Weighted clusters for the spin-1/2 J–Q model on the frustrated bilayer triangular lattice, J = (1, 1, 1), Q = 2

Spins 1/2 sit on the infinite frustrated bilayer triangular lattice. Its 2D cell has two sites (A1, A2), and A1(1,0) is A1 shifted by (1,0) cells. Each cell's 13 bonds form three symmetry classes:
class 1, J₁ = 1: A1–A1(1,0), A1–A1(0,1), A1–A1(1,−1), A2–A2(1,0), A2–A2(0,1), A2–A2(1,−1) (in a layer, making separate nets)
class 2, J₂ = 1: A1–A2 (rungs, making dimers)
class 3, J₃ = 1: A1–A2(1,0), A1–A2(−1,0), A1–A2(0,1), A1–A2(0,−1), A1–A2(1,−1), A1–A2(−1,1) (diagonals between the layers, making a connected net)
H = Σ J Sᵢ·Sⱼ − Q Σ R counts each bond once, with Q = 2 and ħ = 1. Each cell has a term R on the rings A1–A1(0,1)–A1(0,2)–A2(0,1), A1–A1(1,−1)–A1(2,−2)–A2(1,−1), A1–A1(1,0)–A1(2,0)–A2(1,0), A1–A2(−1,0)–A2–A2(1,0), A1–A2(−1,1)–A2–A2(1,−1) and A1–A2(0,−1)–A2–A2(0,1). On a ring 1–2–3–4, R = Π₁₂Π₃₄ + Π₁₄Π₂₃, with the singlet projector Πᵢⱼ = 1/4 − Sᵢ·Sⱼ. Bound the ground-state energy per site, e.

Bounds are rounded outwards (lower ones down, upper ones up), and a tiny safety margin can shift even round values. Gaps and percentages come from the printed numbers.

Let c₁, c₂, c₃ be the means of ⟨S·S⟩ over each class and r that of ⟨R⟩ over the rings. Then e = 3c₁ + 0.5 c₂ + 3c₃ − 6r. One bond has S·S = −3/4, 1/4 at total spin 0, 1, with levels −0.75, 0.25. R lies between 0 and 3/2. Term by term, e ≥ −(13/2) × 0.75 − 3 × 3 = −13.8750.

Any state bounds e from above. These repeat a unit along the given cell vectors, perhaps with commuting or disjoint gates on top, so that interval arithmetic can evaluate them on the infinite lattice.
optimized unit | repeated by | e ≤
four unentangled spins | (1,0) (1,−2) | −2.375 + 10⁻⁶
one 16-site cluster | (2,0) (2,−4) | −2.7562
one 16-site cluster joined by four 4-site gates | (2,0) (2,−4) | −2.8541

For Anderson's cluster bound, spread one cell's total couplings, 6 for c₁, 1 for c₂, 6 for c₃ and −12 for r, over the matching terms in a cluster, to make an operator W. Averaged over its symmetry copies, ⟨W⟩ = 2e in the ground state, so e ≥ λ/2 for its lowest eigenvalue λ. The weights can be tuned, and other terms added with weights that cancel over equivalent places, since neither changes that average. These are six of 50 clusters tried with tuned weights, each the best trade-off of bound and simplicity in its size range, except III, picked as a weaker contrast:
I, a triangle with three of its 17 neighbours: A1, A2, A2(1,0), A2(−1,0), A2(0,1), A2(1,−1)
II, a 5-site simplex with three of its 19 neighbours: A1, A2, A1(1,0), A2(1,0), A2(0,1), A2(1,−1), A2(1,1), A2(−1,1)
III, A1 with seven of its 13 neighbours: A1, A2, A1(1,0), A1(−1,0), A1(0,1), A1(0,−1), A1(1,−1), A1(−1,1)
IV, a 6-site simplex with five of its 18 neighbours: A1, A2, A1(1,0), A1(0,1), A2(1,0), A2(0,1), A1(−1,1), A1(1,1), A1(1,−1), A2(1,1), A2(1,−1)
V, a 6-site simplex with six of its 18 neighbours: A1, A2, A1(1,0), A1(0,1), A2(1,0), A2(0,1), A1(1,1), A1(1,−1), A1(−1,1), A2(1,1), A2(1,−1), A2(−1,1)
VI, a tetrahedron with twelve of its 16 neighbours: A1, A2, A1(1,0), A2(1,0), A1(0,1), A2(0,1), A1(1,−1), A2(1,−1), A1(0,−1), A2(0,−1), A1(1,1), A1(−1,1), A2(1,1), A2(−1,1), A1(2,−1), A2(2,−1)

The table has certified lower bounds on e, with the number of free weights in brackets. The gap is from a row's best bound to the best trial state's energy, relative to 2.1041, that state's depth below the infinite-temperature energy −0.75.
cluster | sites | bonds by class | equal weights | tuned weights | added pair terms | added four-site terms | gap | seconds
I | 6 | 6+1+4 | −10.1504 | −6.2030 (5) | −6.1093 (6) | −6.0022 (13) | 150% | 0.1
II | 8 | 10+2+8 | −7.9564 | −5.2886 (8) | −5.2294 (10) | −4.8751 (61) | 96% | 0.3
III | 8 | 12+1+6 | −5.9134 | −5.9066 (1) | none free | none free | 145% | 0.3
IV | 11 | 16+5+16 | −6.7912 | −4.2515 (19) | −4.1951 (26) | not run | 64% | 1
V | 12 | 18+6+18 | −6.2851 | −4.0750 (3) | none free | −3.9238 (27) | 51% | 1
VI | 16 | 26+8+26 | −4.2400 | −3.7957 (9) | −3.7884 (15) | not run | 44% | 15
On VI, tuned weights close 32% of the gap from −4.2400 and added pair terms 0.53%.

Number the sites of V from 1 to 12. Each row's terms share its weight evenly.
for | terms | equal weight | mean in a ground state of that W | tuned weight
c₁ | 1–3, 1–4, 2–5, 2–6, 3–4, 5–6 | 2 | 0.125 | 10
c₁ | 1–8, 1–9, 2–11, 2–12, 3–7, 3–8, 4–7, 4–9, 5–10, 5–11, 6–10, 6–12 | 4 | −0.332 | −4
c₂ | 1–2, 3–5, 4–6 | 0.5 | 0.250 | 4.6
c₂ | 7–10, 8–11, 9–12 | 0.5 | 0.224 | −3.6
c₃ | 1–5, 1–6, 2–3, 2–4, 3–6, 4–5 | 2 | 0.125 | 10
c₃ | 1–11, 1–12, 2–8, 2–9, 3–10, 3–11, 4–10, 4–12, 5–7, 5–8, 6–7, 6–9 | 4 | −0.332 | −4
r | 1–12–2–11, 3–11–5–10, 4–12–6–10, 8–3–7–5, 9–1–8–2, 9–4–7–6 | −12 | 0.888 | −12
Equal weights let c₃ be −0.332 on 1–11 but 0.125 on the equivalent 1–5. Tuning gives these two terms the weights −0.33 and 1.7, and both means become −0.140 in a mixture of the tuned W's lowest states. For total Sᶻ = 0, 1, 2, 3, 4, W's lowest levels are −8.1510, −8.1510, −8.1510, −7.1366, −5.7638, and no other sector goes below the least of them. With these rounded weights, interval Cholesky factorization proves W ≥ −8.1510, so e ≥ −4.0755. The table's −4.0750 comes from a separate certificate, with the weights tuned to seven decimals.

The best lower bound is the table's entry for VI with added pair terms, whose certificate isn't printed. So −3.7884 ≤ e ≤ −2.8541, which is 0.4791 to 1.4134 below the unentangled state's −2.375. Diagonalizing 20 sites with periods (4,−2) (1,2) gives an uncertified −3.3304.
uncertified mean | optimum of cluster VI | best trial state | difference × coefficient in e
c₁ | −0.1509 | −0.1140 | 0.1107
c₂ | 0.2269 | 0.2420 | 0.0076
c₃ | −0.1508 | −0.1123 | 0.1155
r | 0.4995 | 0.3827 | 0.7008
The last column adds up to 0.9346, which differs from cluster VI's gap of 0.9343 owing to rounding.

Retuning cluster V, without added terms, at other values of Q gives these bounds, beside its uncertified means:
Q | e ≥ | c₁ | c₂ | c₃ | r
0.5 | −1.6977 | −0.18 | 0.24 | −0.18 | 0.48
1 | −2.4309 | −0.17 | 0.23 | −0.17 | 0.52
1.5 | −3.2438 | −0.15 | 0.21 | −0.15 | 0.55
2.5 | −4.9113 | −0.14 | 0.20 | −0.14 | 0.56
3 | −5.7500 | −0.14 | 0.20 | −0.14 | 0.56
4 | −7.4312 | −0.13 | 0.20 | −0.13 | 0.56
Used as a trial state at another Q, the original ground state has energy e + (−3r)(Q − 2), which can't be below that row's bound. Since e ≤ −2.8541, Q = 4 gives r ≤ (−7.4312 + 2.8541)/(−6) ≤ 0.763 and Q = 0.5 gives r ≥ (−1.6977 + 2.8541)/4.5 ≥ 0.256.